A few dressed operators in place of all of T1 and T2: 11 electrons in 8 orbitals of V(CN)F₂⁺

V(CN)F₂⁺, trigonal planar at the metal. It lies in the yz plane. Bond lengths in Å: V–C 2.00; C–N 1.17; V–F5 1.76. We keep 11 electrons in 8 localized ROHF/def2-SVP orbitals of the doublet, and freeze the other 42. Filled in the mean field: 1 = σ(V–F5), 2 = σ(V–C), 3 = sp(N), 4 = πy(C–N), 5 = dxz(V). Half filled: 6 = πx(C–N). Empty: 7 = σ*(V–F5), 8 = πy*(C–N).

H = Σ h_pq E_pq + ½ Σ (pq|rs)(E_pq E_rs − δ_qr E_ps), where E_pq = a_p†a_q + b_p†b_q, and a and b annihilate up and down electrons. Our bounds are for this finite model, defined by these rounded integrals, with h_pq = h_qp, (pq|rs) = (qp|rs) = (rs|pq) and all others zero. Repulsion integrals under 4 were replaced by their mean field. All energies are in millihartree.
h11 = −3975, h22 = −4427, h33 = −4272, h44 = −4313, h55 = −3914, h66 = −4323, h77 = −3367, h88 = −4039, h12 = −18, h13 = −1, h14 = −5, h17 = −115, h18 = 10, h23 = 30, h24 = 12, h27 = 103, h28 = 17, h37 = 21, h47 = 23, h48 = 59, h56 = −69, h78 = −5
(11|11) = 929, (11|22) = 217, (11|33) = 122, (11|44) = 152, (11|55) = 358, (11|66) = 151, (11|77) = 429, (11|88) = 161, (22|22) = 648, (22|33) = 260, (22|44) = 398, (22|55) = 361, (22|66) = 373, (22|77) = 305, (22|88) = 450, (33|33) = 786, (33|44) = 494, (33|55) = 158, (33|66) = 527, (33|77) = 147, (33|88) = 502, (44|44) = 540, (44|55) = 213, (44|66) = 503, (44|77) = 193, (44|88) = 532, (55|55) = 722, (55|66) = 216, (55|77) = 536, (55|88) = 231, (66|66) = 561, (66|77) = 191, (66|88) = 497, (77|77) = 490, (77|88) = 207, (88|88) = 556
(17|17) = 81, (24|24) = 26, (25|25) = 12, (26|26) = 16, (27|27) = 8, (28|28) = 51, (34|34) = 41, (36|36) = 49, (38|38) = 56, (46|46) = 22, (48|48) = 158, (56|56) = 17, (57|57) = 18, (68|68) = 15
(11|17) = −157, (11|24) = −6, (11|28) = −9, (11|47) = 7, (11|48) = 24, (11|56) = −29, (11|78) = −10, (22|17) = 31, (22|23) = 5, (22|27) = −35, (22|48) = 122, (22|56) = 17, (22|78) = −5, (33|14) = −4, (33|17) = 8, (33|23) = −5, (33|27) = −8, (33|37) = −9, (33|47) = −18, (33|48) = −176, (33|56) = 33, (33|78) = 8, (44|17) = 13, (44|23) = −5, (44|27) = −18, (44|37) = −4, (44|47) = −19, (44|48) = −41, (44|56) = 36, (55|14) = 5, (55|17) = 80, (55|18) = −5, (55|23) = 6, (55|47) = 17, (55|48) = 45, (55|56) = −74, (55|78) = −13, (66|17) = 14, (66|23) = −5, (66|27) = −16, (66|37) = −5, (66|47) = −17, (66|48) = −61, (66|56) = 39, (77|14) = 4, (77|17) = 34, (77|23) = 4, (77|24) = 4, (77|28) = 5, (77|47) = 15, (77|48) = 38, (77|56) = −49, (77|78) = −11, (88|17) = 15, (88|23) = −4, (88|27) = −23, (88|37) = −4, (88|47) = −17, (88|48) = −18, (88|56) = 35
(15|57) = 6, (17|48) = 5, (17|56) = −10, (24|28) = 34, (25|26) = 9, (26|36) = −4, (27|48) = −10, (28|38) = −13, (34|38) = −45, (46|68) = −6, (47|48) = 4, (47|56) = −4, (48|78) = −8

Can we bound the energy E of the lowest doublet to within 0.5 with a few well-chosen sums of cubic operators? The variational 2-RDM (two-electron reduced density matrix) lower bound, or bootstrap, is a semidefinite program. Its unknowns are the one- and two-body moments (expectation values), and it minimizes ⟨H⟩ under conditions that the true state meets. The moments that it finds, the minimizer, need not be those of any state. They can be taken real, and averaged over spin rotations and the changes of orbitals' signs that leave H unchanged. For an open shell, averaging over rotations makes the program smaller but the bound weaker. We start with the sum rules ⟨N⟩ = 11, ⟨E_pq N⟩ = 11⟨E_pq⟩ and ⟨S²⟩ = ¾, and with ⟨O†O⟩ ≥ 0 for every O that removes two electrons (the P condition), adds two (Q) or moves one (G). The three-index conditions T1 and T2 are large, so we impose them only on a few chosen operators, such as eigenvectors of their matrices at the current minimizer. Each can give a separate inequality, or a row of a small matrix, which covers their combinations too. At each step we try further conditions, shortlist them by their results, and from that list keep the cheapest that meets the target, or else the cheapest that gains at least half as much as the best.

For orbital 1, say, α1 = a1†a1, β1 = b1†b1, α1′ = 1 − α1, n1 = E11, m1 = 2 − n1, q1 = n1 − 1, S1 is its spin, and z1, s1 and d1 project on zero, single and double occupation. A configuration lists the number of electrons in each orbital. The upper bound comes from a truncated configuration-interaction (CI) trial state, here CISD (up to two electrons moved from 22222100), at −28327.40. Its main configurations, with their weights rounded down, are 22222100 96.1%, 22202102 3.1%, 02222120 0.14%, 22022102 0.13%, 20222102 0.10%, 22212101 0.08%. We build several such states with the help of full CI, which is affordable here, and pick one with a small error. Full CI also guides the search, by showing how much is left to gain. Numbers are computed in floating point unless they are called proved. Proved bounds are rounded outwards. Unproved energies and gains can be off by 1 in their last digit, as we round them so that they add up. Working uses the printed numbers, an expectation value given without working uses the unrounded moments, and a 0 may be a small number rounded.

Step 1. P, Q and G give −28331.34, which leaves a gap of 3.94. We show a few of the moments, rounded, in units of 10⁻⁴. We mostly pick ones that differ a lot from the trial state's, or that a test below depends on.
moment | meaning | trial state | minimizer
q6 | excess electrons in πx(C–N) | 7 | 234
s6 | πx(C–N) singly occupied | 9993 | 9762
S4·S6 | spin correlation of πy(C–N) and πx(C–N) | −1 | 63
S6·S8 | spin correlation of πx(C–N) and πy*(C–N) | −6 | 49
E84 | an electron from πy(C–N) to πy*(C–N) | 110 | 142
E83² | a pair from sp(N) to πy*(C–N) | −732 | −987
E64E86 | electrons from πy(C–N) to πx(C–N) and from πx(C–N) to πy*(C–N) | 338 | 1157
Against the trial state, the minimizer changes the terms of H that move no electrons by +6.2. Among the others, it saves most on moving an electron from πy(C–N) to πy*(C–N) (−2.3), then a pair from sp(N) to πy*(C–N) (−1.4), then a pair from πy(C–N) to πy*(C–N) (−1.3).

Erdahl's T1 condition is ⟨O†O + OO†⟩ ≥ 0 for any sum O of products of three annihilators. The three-body terms cancel. T2 is like T1, but for products of a creator followed by two annihilators.
We count one eigenvector for each spin multiplet, and mark the quartets with a star. T1's lowest eigenvalues are −138, −49, −22, −21, −16, −14, −13, −9.4, −7.7, −7.6, −7.5*, −7.0. T2's lowest eigenvalues are −176, −145, −114, −86, −66, −59, −56, −53, −42*, −40, −40*, −39. The lowest eigenvector of T2 begins 0.71 a8†b8a6 − 0.38 a4†a6b4 − 0.36 a8†a8b6 + 0.35 b8†b8b6 − 0.19 b4†b6b4. These terms carry 94% of its weight, and on their own give ⟨O†O + OO†⟩ = 292, so the small terms are what makes it negative.

To find the numbered tests, we scan thousands of simple three-index inequalities at the minimizer, and pick a few that it breaks, favouring short ones with a large estimated gain.

(1) This tests the amplitude for moving an electron from πy(C–N) to πy*(C–N) with the T2 operators u = b8†b6a8, v = b4†b6a8 and w = b8†b4a6, writing (u,v) for ⟨u†v + vu†⟩.
(u,u) = ⟨β6α8β8′ + β6′α8′β8⟩ = ⟨½ n8 − d8 − ⅔ S6·S8⟩ = ½(760) − 376 − ⅔(49) ≈ −28.7, which is already impossible
(v,v) = ⟨β4′β6α8 + β4β6′α8′⟩ = ⟨½ − ¼ m4 − ½ q6 − ¼ n8 + ¼ m4q6 + ¼ m4n8 + ¼ q6n8 − ⅓ S4·S6 + ⅓ S4·S8 − ⅓ S6·S8⟩ = 5000 − ¼(805) − ½(234) − ¼(760) + ¼(259) + ¼(1442) + ¼(181) − ⅓(63) + ⅓(4) − ⅓(49) ≈ 4926
(w,w) = ⟨β4α6β8′ + β4′α6′β8⟩ = ⟨½ − ¼ m4 + ½ q6 − ¼ n8 − ¼ m4q6 + ¼ m4n8 − ¼ q6n8 − ⅓ S4·S6 − ⅓ S4·S8 + ⅓ S6·S8⟩ = 5000 − ¼(805) + ½(234) − ¼(760) − ¼(259) + ¼(1442) − ¼(181) − ⅓(63) − ⅓(4) + ⅓(49) ≈ 4970
(u,v) = ⟨b8†b4 − b8†b4β6 − b8†b4α8⟩ = ⟨⅓ E84 − ½ E84n8 − ⅙ E84q6 + ⅙ E64E86⟩ = ⅓(142) − ½(−31) − ⅙(11) + ⅙(1157) ≈ 254
(u,w) = ⟨a8†b6†b4a6⟩ = ⟨⅙ E84 + ⅙ E84q6 + ⅓ E64E86⟩ = ⅙(142) + ⅙(11) + ⅓(1157) ≈ 411
(v,w) = 0
For O = 14u − v − w, (O,O) = 196(−28.7) + 4926 + 4970 − 28(254) − 28(411) + 2(0) ≈ −14349, which is impossible. The trial state gives 5505.

T2′ extends T2 by letting each of its two squares add its own single annihilators, on any of the same orbitals, to O. Three sets in braces give the orbitals for each of O's three factors. Eigenvectors halfway to the trial state are taken at the mean of its moments and the minimizer's.
A condition's cost is its number of Lagrange multipliers: one for an equation or inequality, and r(r + 1)/2 for each spin block with r rows, which makes 6304 for P, Q and G. Its gain is the rise in the bound when we add it and solve again.
condition | cost | gain
lowest T1 eigenvector | 1 | 0.65
(1) with any coefficients | 6 | 0.27
10 lowest T1 eigenvectors as separate inequalities | 10 | 0.81
10 lowest T2 eigenvectors as separate inequalities | 10 | 0.99
20 lowest T2 eigenvectors as separate inequalities | 20 | 1.02
10 lowest T2 eigenvectors halfway to the trial state as one matrix | 39 | 1.68
9 lowest T1 eigenvectors halfway to the trial state as one matrix | 45 | 1.24
10 lowest T2 eigenvectors as one matrix | 46 | 1.08
T2 on {4,8}†{6}{4,8} | 46 | 1.27
10 lowest T1 eigenvectors as one matrix | 55 | 1.08
T2′ on the commutators [H, a_p] | 300 | 0.00
We keep the 10 lowest T2 eigenvectors as separate inequalities, and the gap falls to 2.95.

Step 2.
moment | meaning | trial state | minimizer
d8 | πy*(C–N) doubly occupied | 344 | 359
q6 | excess electrons in πx(C–N) | 7 | 282
s6 | πx(C–N) singly occupied | 9993 | 9717
E84 | an electron from πy(C–N) to πy*(C–N) | 110 | 142
E64E86 | electrons from πy(C–N) to πx(C–N) and from πx(C–N) to πy*(C–N) | 338 | 782

T1's lowest eigenvalues are −60, −25, −15, −8.9, −8.3, −7.2, −3.1*, −2.9, −2.0, −1.9, −1.3, −1.2. T2's lowest eigenvalues are −40, −35, −31, −29*, −26, −23, −22*, −21, −20, −19, −18, −17. The lowest eigenvector of T1 begins 0.69 b8b6a4 − 0.68 b8a6b4 + 0.15 b8b5a4 − 0.14 b8a5b4 − 0.05 b7b6a2. These terms carry 98% of its weight, and on their own give ⟨O†O + OO†⟩ = −36.

(2) This tests the amplitude for moving an electron from πy(C–N) to πy*(C–N) with the T2 operators u = b8†a4a8 and v = b6†a6a8.
(u,u) = ⟨α4α8β8′ + α4′α8′β8⟩ = ⟨½ n8 − d8 + ⅔ S4·S8⟩ = ½(725) − 359 + ⅔(−5) ≈ 0.2
(v,v) = ⟨α6β6′α8 + α6′β6α8′⟩ = ⟨½ s6 + ⅔ S6·S8⟩ = ½(9717) + ⅔(−38) ≈ 4833
(u,v) = ⟨−a6†b8†b6a4⟩ = ⟨−⅙ E84 − ⅙ E84q6 − ⅓ E64E86⟩ = −⅙(142) − ⅙(20) − ⅓(782) ≈ −288
For O = 20u + v, (O,O) = 400(0.2) + 4833 + 40(−288) = −6607, which is impossible. The trial state gives 2378. Mixing in 6607/8985 ≈ 74% of the trial state would repair it, so alone it can close at most that much of the gap.

To search for good orbitals for a type of condition, we estimate the gains of many choices, solve with up to three of the most promising, and list the best. Other candidates may just take the orbitals of a numbered test. In all we solve with 11 conditions, and list 10.
condition | cost | gain
lowest T1 eigenvector | 1 | 0.10
lowest T2 eigenvector | 1 | 0.02
(2) alone | 1 | 0.17
10 lowest T1 eigenvectors as separate inequalities | 10 | 0.30
10 lowest T2 eigenvectors as separate inequalities | 10 | 0.50
13 lowest T1 eigenvectors as separate inequalities | 13 | 0.30
10 lowest T2 eigenvectors as one matrix | 39 | 0.63
T1 on {4,8}{4,8}{5,6} | 39 | 0.13
10 lowest T1 eigenvectors as one matrix | 46 | 0.38
10 lowest T2 eigenvectors in one matrix with those kept | 159 | 0.73
We keep the 10 lowest T2 eigenvectors as separate inequalities, and the gap falls to 2.45.

Step 3.
moment | meaning | trial state | minimizer
d8 | πy*(C–N) doubly occupied | 344 | 356
q6 | excess electrons in πx(C–N) | 7 | 185
s6 | πx(C–N) singly occupied | 9993 | 9812
S6·S8 | spin correlation of πx(C–N) and πy*(C–N) | −6 | 24
E82² | a pair from σ(V–C) to πy*(C–N) | −630 | −815

T1's lowest eigenvalues are −46, −10, −9.3, −8.3, −7.4, −7.4, −4.5*, −3.4, −2.4, −1.6, −1.2, −1.0*. T2's lowest eigenvalues are −57, −35, −28, −24, −21, −17, −17, −16, −15, −15, −14*, −14. The lowest eigenvector of T2 begins 0.80 a8†b8a6 + 0.40 b8†b8b6 − 0.39 a8†a8b6 − 0.09 b5†b8b4 − 0.07 b7†b8b6. These terms carry 97% of its weight, and on their own give ⟨O†O + OO†⟩ = −30.

(3) This tests the amplitude for moving an electron from πy(C–N) to πy*(C–N) with the T2 operators u = E86a8, v = n8a6 and w = E46a8.
(u,u) = ⟨n8 − d8 − 2 S6·S8⟩ = 314
(v,v) = ⟨n8 + 2 d8⟩ = 1430
(w,w) = ⟨1 − ½ m4 − q6 − ½ n8 + ½ m4q6 + ½ m4n8 + ½ q6n8 − 2 S4·S6⟩ = 9754
(u,v) = ⟨−½ n8 − d8⟩ = −715
(u,w) = ⟨E84 − ½ E84n8 + E64E86⟩ = 549
(v,w) = ⟨−½ E84 − ½ E84n8 − ½ E64E86⟩ = −252
For O = 16u + 8v − w, (O,O) = 256(314) + 64(1430) + 9754 + 256(−715) − 32(549) − 16(−252) = −14918, which is impossible. The trial state gives 4430.

We solve with 11 conditions, and list 10.
condition | cost | gain
lowest T1 eigenvector | 1 | 0.06
(3) with any coefficients | 6 | 0.04
10 lowest T1 eigenvectors as separate inequalities | 10 | 0.15
10 lowest T2 eigenvectors as separate inequalities | 10 | 0.23
T1 on {6}{4,8}{4,8} | 11 | 0.09
13 lowest T1 eigenvectors as separate inequalities | 13 | 0.15
10 lowest T1 eigenvectors as one matrix | 46 | 0.22
10 lowest T2 eigenvectors halfway to the trial state as one matrix | 46 | 0.61
10 lowest T2 eigenvectors as one matrix | 55 | 0.36
10 lowest T2 eigenvectors in one matrix with those kept | 384 | 0.61
We keep the 10 lowest T2 eigenvectors halfway to the trial state as one matrix, and the gap falls to 1.84.

Step 4.
moment | meaning | trial state | minimizer
q6 | excess electrons in πx(C–N) | 7 | 242
s6 | πx(C–N) singly occupied | 9993 | 9756
z2 | σ(V–C) empty | 11 | 19
S2·S6 | spin correlation of σ(V–C) and πx(C–N) | 0 | 9
E84 | an electron from πy(C–N) to πy*(C–N) | 110 | 123
Against the trial state, the minimizer changes the terms of H that move no electrons by +3.49. Among the others, it saves most on moving an electron from πy(C–N) to πy*(C–N) (−0.91), then a pair from sp(N) to πy*(C–N) (−0.83), then a pair from σ(V–C) to πy*(C–N) (−0.66).

T1's lowest eigenvalues are −53, −11, −8.5, −7.6, −6.9, −5.3, −4.3, −3.9*, −2.8, −2.1, −1.8*, −1.4. T2's lowest eigenvalues are −35, −28, −25, −22, −20, −16, −15*, −14, −14*, −13, −13, −12. The lowest eigenvector of T1 begins 0.72 b8a6b4 − 0.65 b8b6a4 − 0.11 b8a7b5 + 0.09 b7a6b4 + 0.09 b8b7a5. These terms carry 97% of its weight, and on their own give ⟨O†O + OO†⟩ = −35.

(4) This tests the spins and occupations of σ(V–C) and πx(C–N) with the T2′ operators u = a2E26 and v = m2a6.
(u,u) = ⟨m2 − z2 − 2 S2·S6⟩ = 43 − 19 − 2(9) = 6
(v,v) = ⟨m2 + 2 z2⟩ = 43 + 2(19) = 81
(u,v) = ⟨½ m2 + z2⟩ = ½(43) + 19 = 40.5
For O = 2u − v, (O,O) = 4(6) + 81 − 4(40.5) = −57, which is impossible. The trial state gives 15.3. So alone it can close at most 57/72.3 ≈ 79% of the gap.

We solve with 11 conditions, and list 10.
condition | cost | gain
(4) alone | 1 | 0.02
10 lowest T1 eigenvectors as separate inequalities | 10 | 0.10
10 lowest T2 eigenvectors as separate inequalities | 10 | 0.10
15 lowest T1 eigenvectors as separate inequalities | 15 | 0.10
7 lowest T1 eigenvectors halfway to the trial state as one matrix | 22 | 0.15
10 lowest T2 eigenvectors as one matrix | 39 | 0.12
10 lowest T2 eigenvectors halfway to the trial state as one matrix | 39 | 0.15
10 lowest T1 eigenvectors as one matrix | 46 | 0.15
T2 on {7,8}†{7}{1,4,8} | 99 | 0.04
10 lowest T2 eigenvectors in one matrix with those kept | 616 | 0.39
We keep the 10 lowest T2 eigenvectors in one matrix with those kept, and the gap falls to 1.45.

Step 5.
moment | meaning | trial state | minimizer
q6 | excess electrons in πx(C–N) | 7 | 165
s6 | πx(C–N) singly occupied | 9993 | 9834
m1n7 | holes in σ(V–F5) times electrons in σ*(V–F5) | 61 | 73
q6n7 | excess electrons in πx(C–N) times electrons in σ*(V–F5) | 6 | 50
E84 | an electron from πy(C–N) to πy*(C–N) | 110 | 153

T1's lowest eigenvalues are −26, −7.6, −4.7, −3.8, −3.2*, −3.1, −2.5, −2.4, −1.8, −0.8. T2's lowest eigenvalues are −16, −14, −12, −11, −9.8, −9.5, −9.0*, −8.5, −8.3*, −8.2, −7.3, −7.1. The lowest eigenvector of T1 begins 0.70 b8a6b4 − 0.66 b8b6a4 + 0.14 b8a7b5 + 0.09 b6a6b5 − 0.09 b8b7a5. These terms carry 96% of its weight, and on their own give ⟨O†O + OO†⟩ = −11.

(5) This tests the amplitude for moving an electron from dxz(V) to πx(C–N) with the T2 operators u = b6†a1a7, v = b1†a1a5 and w = b5†a1a7.
(u,u) = ⟨α1β6′α7 + α1′β6α7′⟩ = ⟨¼ m1 + ¼ n7 + ¼ m1q6 − ¼ m1n7 − ¼ q6n7 + ⅓ S1·S6 + ⅓ S1·S7 + ⅓ S6·S7⟩ = ¼(39) + ¼(81) + ¼(6) − ¼(73) − ¼(50) + ⅓(−9) + ⅓(−4) + ⅓(2) ≈ −2.9, which is already impossible
(v,v) = ⟨α1β1′α5 + α1′β1α5′⟩ = ⟨½ m1 − z1 + ⅔ S1·S5⟩ = ½(39) − 17 + ⅔(0) = 2.5
(w,w) = ⟨α1β5′α7 + α1′β5α7′⟩ = ⟨½ m1 − ¼ m1m5 − ¼ m1n7 + ¼ m5n7 + ⅓ S1·S5 + ⅓ S1·S7 + ⅓ S5·S7⟩ = ½(39) − ¼(5) − ¼(73) + ¼(88) + ⅓(0) + ⅓(−4) + ⅓(−2) = 20
(u,v) = ⟨−a7†b1†b6a5⟩ = ⟨−⅙ E15E76 − ⅓ E75E16⟩ = −⅙(3) − ⅓(3) = −1.5
(u,w) = ⟨b6†b5α1′ − b6†b5α7⟩ = ⟨⅓ E65m1 − ⅓ E65n7 − ⅙ E61E15 − ⅙ E75E67⟩ = ⅓(0) − ⅓(16) − ⅙(0) − ⅙(−9) ≈ −3.8
(v,w) = ⟨−a7†b1†b5a5⟩ = ⟨−½ E15E75⟩ = −½(8) = −4
For O = 5u + 2v + w, (O,O) = 25(−2.9) + 4(2.5) + 20 + 20(−1.5) + 10(−3.8) + 4(−4) = −126.5, which is impossible. The trial state gives 105.

We solve with 10 conditions, and list 9.
condition | cost | gain
lowest T1 eigenvector | 1 | 0.01
lowest T2 eigenvector | 1 | 0.00
(5) with any coefficients | 6 | 0.00
10 lowest T1 eigenvectors as separate inequalities | 10 | 0.08
10 lowest T2 eigenvectors as separate inequalities | 10 | 0.03
10 lowest T2 eigenvectors as one matrix | 39 | 0.03
10 lowest T1 eigenvectors as one matrix | 46 | 0.09
T1 on {1,4}{5,6}{7,8} | 172 | 0.02
10 lowest T2 eigenvectors in one matrix with those kept | 939 | 0.11
We keep the 10 lowest T1 eigenvectors as separate inequalities, and the gap falls to 1.37.

Step 6.
moment | meaning | trial state | minimizer
q6 | excess electrons in πx(C–N) | 7 | 143
s6 | πx(C–N) singly occupied | 9993 | 9855
m1n7 | holes in σ(V–F5) times electrons in σ*(V–F5) | 61 | 73
q6n7 | excess electrons in πx(C–N) times electrons in σ*(V–F5) | 6 | 49
E84 | an electron from πy(C–N) to πy*(C–N) | 110 | 162

T1's lowest eigenvalues are −14, −3.0, −2.3, −1.5, −1.5, −1.0, −0.1*, 0.0. T2's lowest eigenvalues are −11, −10, −8.5, −6.9, −6.5, −6.0, −5.7, −5.6, −5.4, −5.3, −5.2*, −5.0*. The lowest eigenvector of T1 begins 0.72 b8a6b4 − 0.65 b8b6a4 + 0.09 b8a7b5 + 0.09 b8a6b1 − 0.09 b8b7a5. These terms carry 97% of its weight, and on their own give ⟨O†O + OO†⟩ = −2.

(6) This tests the amplitude for moving an electron from σ*(V–F5) to πy*(C–N) with the T2 operators u = a6†a1a7, v = a6†a1a8 and w = b6†b4a7.
(u,u) = ⟨α1α6′α7 + α1′α6α7′⟩ = ⟨¼ m1 + ¼ n7 + ¼ m1q6 − ¼ m1n7 − ¼ q6n7 − ⅓ S1·S6 + ⅓ S1·S7 − ⅓ S6·S7⟩ = ¼(39) + ¼(84) + ¼(5) − ¼(73) − ¼(49) − ⅓(−1) + ⅓(−4) − ⅓(3) = −0.5, which is already impossible
(v,v) = ⟨α1α6′α8 + α1′α6α8′⟩ = ⟨¼ m1 + ¼ n8 + ¼ m1q6 − ¼ m1n8 − ¼ q6n8 − ⅓ S1·S6 + ⅓ S1·S8 − ⅓ S6·S8⟩ = ¼(39) + ¼(718) + ¼(5) − ¼(7) − ¼(30) − ⅓(−1) + ⅓(−1) − ⅓(−12) ≈ 185
(w,w) = ⟨β4β6′α7 + β4′β6α7′⟩ = ⟨¼ m4 + ¼ n7 + ¼ m4q6 − ¼ m4n7 − ¼ q6n7 − ⅓ S4·S6 − ⅓ S4·S7 + ⅓ S6·S7⟩ = ¼(743) + ¼(84) + ¼(111) − ¼(50) − ¼(49) − ⅓(16) − ⅓(−7) + ⅓(3) ≈ 208
(u,v) = ⟨a8†a7 − a8†a7α1′ − a8†a7α6⟩ = ⟨⅓ E87 − ⅙ E87m1 − ⅙ E87q6 − ⅙ E81E17 + ⅙ E67E86⟩ = ⅓(58) − ⅙(1) − ⅙(1) − ⅙(0) + ⅙(−15) = 16.5
(u,w) = ⟨a6†b4†b6a1⟩ = ⟨⅙ E41 + ⅙ E41q6 + ⅓ E61E46⟩ = ⅙(−2) + ⅙(−3) + ⅓(−47) = −16.5
(v,w) = 0
For O = 14u − v + w, (O,O) = 196(−0.5) + 185 + 208 − 28(16.5) + 28(−16.5) − 2(0) = −629, which is impossible. The trial state gives 1050.

condition | cost | gain
lowest T1 eigenvector | 1 | 0.00
(6) with any coefficients | 6 | 0.00
8 lowest T1 eigenvectors as separate inequalities | 8 | 0.02
10 lowest T2 eigenvectors as separate inequalities | 10 | 0.07
8 lowest T1 eigenvectors as one matrix | 29 | 0.02
10 lowest T2 eigenvectors as one matrix | 55 | 0.09
8 lowest T1 eigenvectors in one matrix with those kept | 139 | 0.04
T1 on {4,8}{5,6}{4,7,8} | 157 | 0.01
20 lowest T2 eigenvectors as one matrix | 159 | 0.13
10 lowest T2 eigenvectors in one matrix with those kept | 1011 | 0.15
We keep the 10 lowest T2 eigenvectors as one matrix, and the gap falls to 1.28.

We stop here, at our limit of six steps.

These six additions cost 747, and fall short of the target. Leaving out each addition in turn would lose 0.00, 0.00, 0.00, 0.43, 0.08 and 0.09. For comparison, P, Q and G would leave 2.41 with all of T1 at a cost of 15792, or 0.34 with all of T2′ at a cost of 164856.

For the member of the multiplet with Sz = S, which S₊ annihilates, instead of the average over rotations, P, Q and G alone would cost 18200 and leave an energy gap of 1.89.

For the conditions that we kept, the Lagrange multipliers write H as a constant plus terms with nonnegative expectation values (a sum-of-squares certificate, too long to print). Rounding them and the trial state, checking in exact arithmetic and rounding the result outwards proves −28328.69 ≤ E ≤ −28327.40.
Evaluating the certificate in the trial state shows where the remaining gap is, rounded so as to add up: 0.10 in P, 0.23 in Q, 0.40 in G, 0.36 in step 4's addition, 0.09 in step 5's addition and 0.10 in step 6's addition. The other conditions have under 0.01 each. Full CI gives −28327.66, so 0.26 of the gap is the trial state's own error.